Four estimates tested against bounds for two bosons and an impurity on a square

The bonds ⟨ij⟩ are 1–2, 1–4, 2–3, 3–4. Two bosons hop with amplitude −t and an impurity with −t′. Two bosons on one site have energy U, and each boson on the impurity's site adds V. On which side of the lowest eigenvalue E₀ do the usual estimates from three moments of a state φ fall?
  (a) t = 3; t′ = 3; U = 8; V = −4; φ is built from a configuration of lowest energy
  (b) t = 1; t′ = 1; U = 3; V = −1; φ is built from a configuration of lowest energy

Bounds are rounded outwards (lower ones down, upper ones up), while estimates and Ritz values are rounded to the nearest. Percentages come from the rounded numbers as printed.

(a) Let ψ depend on the particles' sites, in the order named. No off-diagonal element is positive, so by Perron–Frobenius some ground state is nonnegative and has every symmetry. Up to the site permutations (1 2 3 4) and (1 3), and exchanging the bosons, the amplitudes (with their weights) are ψ₁ on [1,1,1] (4), ψ₂ on [1,1,2] (8), ψ₃ on [1,1,3] (4), ψ₄ on [1,2,1] (16), ψ₅ on [1,2,3] (16), ψ₆ on [1,3,1] (8), ψ₇ on [1,3,2] (8). The weight w counts the configurations that share an amplitude. H is symmetric for the squared norm Σ wψ², and ⟨H⟩ = Σ wψ(Hψ)/Σ wψ². On the amplitudes, H acts as
  (Hψ)₁ = −6ψ₂ − 12ψ₄
  (Hψ)₂ = −3ψ₁ + 8ψ₂ − 3ψ₃ − 6ψ₄ − 6ψ₅
  (Hψ)₃ = −6ψ₂ + 8ψ₃ − 12ψ₅
  (Hψ)₄ = −3ψ₁ − 3ψ₂ − 7ψ₄ − 3ψ₅ − 3ψ₆ − 3ψ₇
  (Hψ)₅ = −3ψ₂ − 3ψ₃ − 3ψ₄ − 3ψ₅ − 3ψ₆ − 3ψ₇
  (Hψ)₆ = −6ψ₄ − 6ψ₅ − 4ψ₆ − 6ψ₇
  (Hψ)₇ = −6ψ₄ − 6ψ₅ − 6ψ₆

φ = (0, 0, 0, 1, 0, 0, 0) has Hφ = (−12, −6, 0, −7, −3, −6, −6) and H²φ = (120, 48, 72, 148, 84, 120, 96). Its means of H, H² and H³ are −112/16, 2368/16, −39040/16, so its energy is η = −7, with variance σ² = 99 and third central moment κ = −18. In the span of φ and Hφ, the Ritz values are η + y ± √(y² + σ²) with y = κ/(2σ²), here −78/11 ± √(1/121 + 99) ≈ −17.041, 2.859, and φ's squared overlap with the lower state is p = [1 + y/√(y² + σ²)]/2 ≈ 0.495.

For any positive ψ, the lowest level is a weighted average of the entry-by-entry ratios Hψ/ψ, as the overlap of ψ with that nonnegative ground state shows. So the least ratio is a lower bound (Barta), while ⟨H⟩ is an upper bound. ψ = (44, 29, 25, 55, 40, 57, 48) gives Hψ = (−834, −545, −454, −1039, −762, −1086, −912), with ratios of about −18.95, −18.79, −18.16, −18.89, −19.05, −19.05, −19. The least gives E₀ ≥ −362/19 ≥ −19.0527, and ⟨H⟩ = (−146784 − 126440 − 45400 − 914320 − 487680 − 495216 − 350208)/(7744 + 6728 + 2500 + 48400 + 25600 + 25992 + 18432) ≤ −18.9521.

Hence −19.0527 ≤ E₀ ≤ −18.9521, a gap of 0.67% of the trial energy's depth below the best unsymmetrized configuration (at −4). Numerically (uncertified) E₀ ≈ −18.9530, so the lower bound has over 99% of the slack.

Set against that enclosure, the estimates from φ (with the Ritz values and p unrounded) are
  Weinstein, η − σ: −16.950, above E₀
  Temple, η − σ²/(β − η) with the upper Ritz value for β: −17.041, above E₀
  Davidson, which multiplies the lower Ritz value's gain on η by 2 − p: −22.108, below E₀
  connected moments, η − σ⁴/κ: 537.500, above E₀
Temple's formula has returned the lower Ritz value, an upper bound: it needs a β that is at most the second level. Weinstein's interval η ± σ always holds some level, but here not the lowest.

(b) Now
  (Hψ)₁ = ψ₁ − 2ψ₂ − 4ψ₄
  (Hψ)₂ = −ψ₁ + 3ψ₂ − ψ₃ − 2ψ₄ − 2ψ₅
  (Hψ)₃ = −2ψ₂ + 3ψ₃ − 4ψ₅
  (Hψ)₄ = −ψ₁ − ψ₂ − 2ψ₄ − ψ₅ − ψ₆ − ψ₇
  (Hψ)₅ = −ψ₂ − ψ₃ − ψ₄ − ψ₅ − ψ₆ − ψ₇
  (Hψ)₆ = −2ψ₄ − 2ψ₅ − ψ₆ − 2ψ₇
  (Hψ)₇ = −2ψ₄ − 2ψ₅ − 2ψ₆

φ = (0, 0, 0, 1, 0, 0, 0) has Hφ = (−4, −2, 0, −2, −1, −2, −2) and H²φ = (8, 4, 8, 15, 9, 12, 10). Its means of H, H² and H³ are −32/16, 240/16, −1168/16, so η = −2, with σ² = 11 and κ = 1. The Ritz values are −43/22 ± √(1/484 + 11) ≈ −5.271, 1.362, and p ≈ 0.507.

ψ = (38, 28, 25, 53, 42, 57, 50) gives Hψ = (−230, −169, −149, −321, −255, −347, −304), with ratios of about −6.05, −6.04, −5.96, −6.06, −6.07, −6.09, −6.08. The least gives E₀ ≥ −347/57 ≥ −6.0878, and ⟨H⟩ = (−34960 − 37856 − 14900 − 272208 − 171360 − 158232 − 121600)/(5776 + 6272 + 2500 + 44944 + 28224 + 25992 + 20000) ≤ −6.0663.

Hence −6.0878 ≤ E₀ ≤ −6.0663, a gap of 0.42% of the trial energy's depth below the best unsymmetrized configuration (at −1). Numerically E₀ ≈ −6.0664, so the lower bound has over 99% of the slack.

Set against that enclosure, the estimates from φ (with the Ritz values and p unrounded) are
  Weinstein: −5.317, above E₀
  Temple: −5.271, above E₀
  Davidson: −6.885, below E₀
  connected moments: −123.000, below E₀